28 electrons in a two-dimensional parabolic dot

N = 28 electrons have H = Σ½(pᵢ² + rᵢ²) + ΣV(rᵢⱼ) on ℝ², in oscillator units, with V = 0.25/r for each of 378 pair distances r. The ratio of the oscillator length to the effective Bohr radius is thus 0.25. E is the ground-state energy.

Bounds are rounded outwards (lower ones down, upper ones up), and the constants in the Onsager bound in the safe direction. Gaps come from the printed numbers.

Filling shells gives 2 × 1 + 4 × 2 + 6 × 3 + 8 × 4 + 8 × 5 = 100 for V = 0, of which 99 is internal. Keeping fractions x of the internal kinetic energy and y of the trap leaves 99√(xy).

Tangent: convexity in r² gives 1/r ≥ 3/(2 × 2.95) − r²/(2 × 2.95³). Over 378 pairs that uses 28 × 0.25/2.95³ = 0.27267 of the trap, so E ≥ 1 + 99√0.72733 + 141.75/2.95, at least 133.48.

Pairs: give them 0.02 of the kinetic energy and 0.29 of the trap, as 0.04p²/28 + 0.29r²/56 + 0.25/r each. Its levels are certified to be at least 0.1344 if even and 0.1346 if odd, and the Young diagram [2¹⁴] allows the most even pairs, (378 − 168)/2 = 105. So E ≥ 1 + 99√(0.98 × 0.71) + 105 × 0.1344 + 273 × 0.1346 ≥ 134.43. Giving them everything, as Hall and Post do, yields 103.69.

Onsager: centre a countercharge 28 on the centre of mass, ρ = 0, with surface density ∝ √(3.75² − ρ²). In the plane its potential is at least 21π(1 − ρ²/28.125)/3.75, and its self-energy is 235.2π/3.75. Spreading each electron on a sphere of radius 3.75/√84 costs at most √84/3.75. As field energy is positive, ΣV + 0.31277 × ½Σρᵢ² ≥ 0.25 × (295.561 − 68.434) up to rounding, so E ≥ 1 + 99√0.68723 + 56.781, at least 139.85.

From above, average the C(10, 8) determinants of least quanta at internal frequency Ω. By relative quanta q, with 1/r in units of √(πΩ/2):
q | pairs | ⟨1/r⟩ | product
0 | 959/32 | 1 | 29.969
1 | 2681/24 | 1/2 | 55.854
2 | 1799/48 | 1/2 | 18.740
3 | 96 | 3/8 | 36.000
4 | 25 | 3/8 | 9.375
5 | 411/8 | 5/16 | 16.055
6 | 497/48 | 5/16 | 3.236
7 | 175/12 | 35/128 | 3.988
8 | 49/32 | 35/128 | 0.419
The sum is 173.636, so the energy is 1 + 49.5(Ω + 1/Ω) + 54.405√Ω, and Ω = 0.79 gives E ≤ 151.12.

Relative to the shift 151.12 − 100, the gaps are 35% for the tangent, 33% for pairs and 22% for Onsager, so 139.85 ≤ E ≤ 151.12.

For other N:
N | free | tangent point | tangent bound | radius | Onsager | Ω | upper
14 | 36 | 2.5 | 45.48 | 3.25 | 45.84 | 0.82 | 50.39
27 | 95 | 2.9 | 126.32 | 3.7 | 132.07 | 0.79 | 142.83
29 | 105 | 2.95 | 140.70 | 3.75 | 147.74 | 0.78 | 159.53
56 | 280 | 3.5 | 394.96 | 4.35 | 430.05 | 0.75 | 457.29